Weighted clusters for the spin-1/2 XXZ model on the rectangular lattice, J = (1, 0.5), Δ = 3

Spins 1/2 sit on the infinite rectangular lattice (a square lattice of coupled chains). Its 2D cell has one site (A), and A(1,0) is A shifted by (1,0) cells. Each cell's two bonds form two symmetry classes:
class 1, J₁ = 1: A–A(1,0) (making chains)
class 2, J₂ = 0.5: A–A(0,1) (making chains)
H = Σ J (SˣᵢSˣⱼ + SʸᵢSʸⱼ + Δ SᶻᵢSᶻⱼ) counts each bond once, with Δ = 3 and ħ = 1. Bound the ground-state energy per site, e.

Bounds are rounded outwards (lower ones down, upper ones up). Gaps and percentages come from the printed numbers.

Let t₁, t₂ be the means of ⟨SˣSˣ + SʸSʸ⟩ over each class and z₁, z₂ those of ⟨SᶻSᶻ⟩ over each class. Then e = t₁ + 0.5 t₂ + 3z₁ + 1.5 z₂. One bond splits by its total Sᶻ, with levels −1.25, −0.25, 0.75 in class 1; −0.625, −0.125, 0.375 in class 2. Term by term, e ≥ −1.25 − 0.625 = −1.8750.

Any state bounds e from above. These repeat a unit along the given cell vectors, perhaps with commuting or disjoint gates on top, so that interval arithmetic can evaluate them on the infinite lattice.
optimized unit | repeated by | e ≤
two unentangled spins | (1,1) (1,−1) | −1.125 + 10⁻⁶
two spins with 4 commuting gates exp(−iθSᶻSᶻ), one a bond, in local axes | (1,1) (1,−1) | −1.1736
one 14-site cluster | (4,−2) (1,3) | −1.1633
one 14-site cluster joined by three 4-site gates | (4,−2) (1,3) | −1.1725

For Anderson's cluster bound, spread one cell's total couplings, 1 for t₁, 0.5 for t₂, 3 for z₁ and 1.5 for z₂, over the matching terms in a cluster, to make an operator W. Averaged over its symmetry copies, ⟨W⟩ = e in the ground state, so e ≥ λ for its lowest eigenvalue λ. The weights can be tuned, and other terms added with weights that cancel over equivalent places, since neither changes that average. These are six of 43 clusters tried with tuned weights, each the best trade-off of bound and simplicity in its size range, except V, picked as a weaker contrast:
I, A with its four neighbours: A, A(0,1), A(0,−1), A(1,0), A(−1,0)
II, a square with three of its eight neighbours: A, A(1,0), A(1,1), A(0,1), A(−1,0), A(−1,1), A(0,−1)
III, a class-1 bond with its six neighbours: A, A(1,0), A(−1,0), A(2,0), A(0,1), A(0,−1), A(1,1), A(1,−1)
IV, A with its four neighbours and six further sites: A, A(0,1), A(0,−1), A(1,0), A(−1,0), A(2,0), A(−2,0), A(1,1), A(1,−1), A(−1,1), A(−1,−1)
V, a square with four of its eight neighbours and four further sites: A, A(1,0), A(1,1), A(0,1), A(−1,0), A(2,0), A(−1,1), A(2,1), A(−2,0), A(3,0), A(−2,1), A(3,1)
VI, A with its four neighbours and eight further sites: A, A(0,1), A(0,−1), A(1,0), A(−1,0), A(0,2), A(0,−2), A(2,0), A(−2,0), A(1,1), A(1,−1), A(−1,1), A(−1,−1)

The table has certified lower bounds on e, with the number of free weights in brackets. The gap is from a row's best bound to the best trial state's energy, relative to that energy's magnitude, 1.1736.
cluster | sites | bonds by class | equal weights | tuned weights | added pair terms | added four-site terms | gap | seconds
I | 5 | 2+2 | −1.2193 | none free | none free | none free | 3.9% | <0.1
II | 7 | 4+4 | −1.2169 | −1.1875 (6) | −1.1820 (12) | −1.1812 (58) | 0.65% | 0.5
III | 8 | 5+4 | −1.2397 | −1.1822 (4) | −1.1812 (6) | −1.1809 (20) | 0.62% | 1
IV | 11 | 8+6 | −1.2005 | −1.1766 (6) | −1.1756 (18) | not run | 0.17% | 2
V | 12 | 10+6 | −1.2027 | −1.1886 (8) | −1.1886 (20) | not run | 1.3% | 2
VI | 13 | 8+8 | −1.2002 | −1.1762 (8) | −1.1752 (28) | not run | 0.14% | 8
On VI, tuned weights close 90% of the gap from −1.2002 and added pair terms 3.8%. The 11 sites of IV beat the 12 of V by 0.013.

Number the sites of IV from 1 to 11. Each row's terms share its weight evenly.
for | terms | equal weight | mean in a ground state of that W | tuned weight
t₁ | 1–4, 1–5 | 0.25 | −0.073 | 0.51
t₁ | 2–8, 2–10, 3–9, 3–11 | 0.5 | −0.136 | 0.15
t₁ | 4–6, 5–7 | 0.25 | −0.138 | 0.34
t₂ | 1–2, 1–3 | 1/6 | −0.049 | 0.26
t₂ | 4–8, 4–9, 5–10, 5–11 | 1/3 | −0.059 | 0.24
z₁ | 1–4, 1–5 | 0.75 | −0.232 | 3.5
z₁ | 2–8, 2–10, 3–9, 3–11 | 1.5 | −0.237 | −0.5
z₁ | 4–6, 5–7 | 0.75 | −0.243 | 0
z₂ | 1–2, 1–3 | 0.5 | −0.225 | 0.91
z₂ | 4–8, 4–9, 5–10, 5–11 | 1 | −0.227 | 0.59
Equal weights let t₁ be −0.138 on 4–6 but −0.073 on the equivalent 1–4. Tuning gives these two terms the weights 0.17 and 0.26, and both means become −0.088 in a mixture of the tuned W's lowest states. For total Sᶻ = 1/2, 3/2, 5/2, 7/2, 9/2, W's lowest levels are −1.1746, −1.1766, −1.1510, −1.1349, −1.1109, and no other sector goes below the least of them. With these rounded weights, interval Cholesky factorization proves W ≥ −1.1766, so e ≥ −1.1766.

That optimum still tells apart operators that the lattice makes equivalent. Added terms equalize the set below, the best of up to four tried, using two of the twelve further free weights.
added terms | mean beforehand | weight
Sᶻ₁Sᶻ₈, Sᶻ₁Sᶻ₉, Sᶻ₁Sᶻ₁₀, Sᶻ₁Sᶻ₁₁ | 0.232 | −0.493
Sᶻ₂Sᶻ₄, Sᶻ₃Sᶻ₄, Sᶻ₂Sᶻ₅, Sᶻ₃Sᶻ₅ | 0.232 | −0.106
Sᶻ₇Sᶻ₁₀, Sᶻ₇Sᶻ₁₁, Sᶻ₆Sᶻ₈, Sᶻ₆Sᶻ₉ | 0.235 | 0.599
The ten earlier weights are now 0.587, 0.15, 0.263, 0.248, 0.252, 2.918, −0.525, 0.607, 0.79, 0.71. With this rounding, W ≥ −1.1761, so e ≥ −1.1761, a gain of 0.0005. The table's −1.1756 comes from a separate certificate, with all 18 free weights tuned to seven decimals.

The best lower bound is the table's entry for VI with added pair terms, whose certificate isn't printed. So −1.1752 ≤ e ≤ −1.1736. Quantum Monte Carlo on 900 sites at temperature 1/40 gives an uncertified −1.1750 ± 0.0002.

Retuning cluster IV, without added terms, at other values of Δ gives these bounds, beside its uncertified means:
Δ | e ≥ | t₁ | t₂ | z₁ | z₂
0 | −0.4358 | −0.31 | −0.26 | −0.07 | −0.03
1 | −0.5558 | −0.28 | −0.18 | −0.14 | −0.09
2 | −0.8310 | −0.14 | −0.07 | −0.22 | −0.21
4 | −1.5381 | −0.06 | −0.03 | −0.24 | −0.24
5 | −1.9055 | −0.05 | −0.02 | −0.25 | −0.24
7 | −2.6466 | −0.04 | −0.01 | −0.25 | −0.25
Used as a trial state at another Δ, the original ground state has energy e + (z₁ + 0.5 z₂)(Δ − 3), which can't be below that row's bound. Since e ≤ −1.1736, Δ = 4 gives z₁ + 0.5 z₂ ≥ (−1.5381 + 1.1736)/1 ≥ −0.365 and Δ = 2 gives z₁ + 0.5 z₂ ≤ (−0.8310 + 1.1736)/(−1) ≤ −0.342.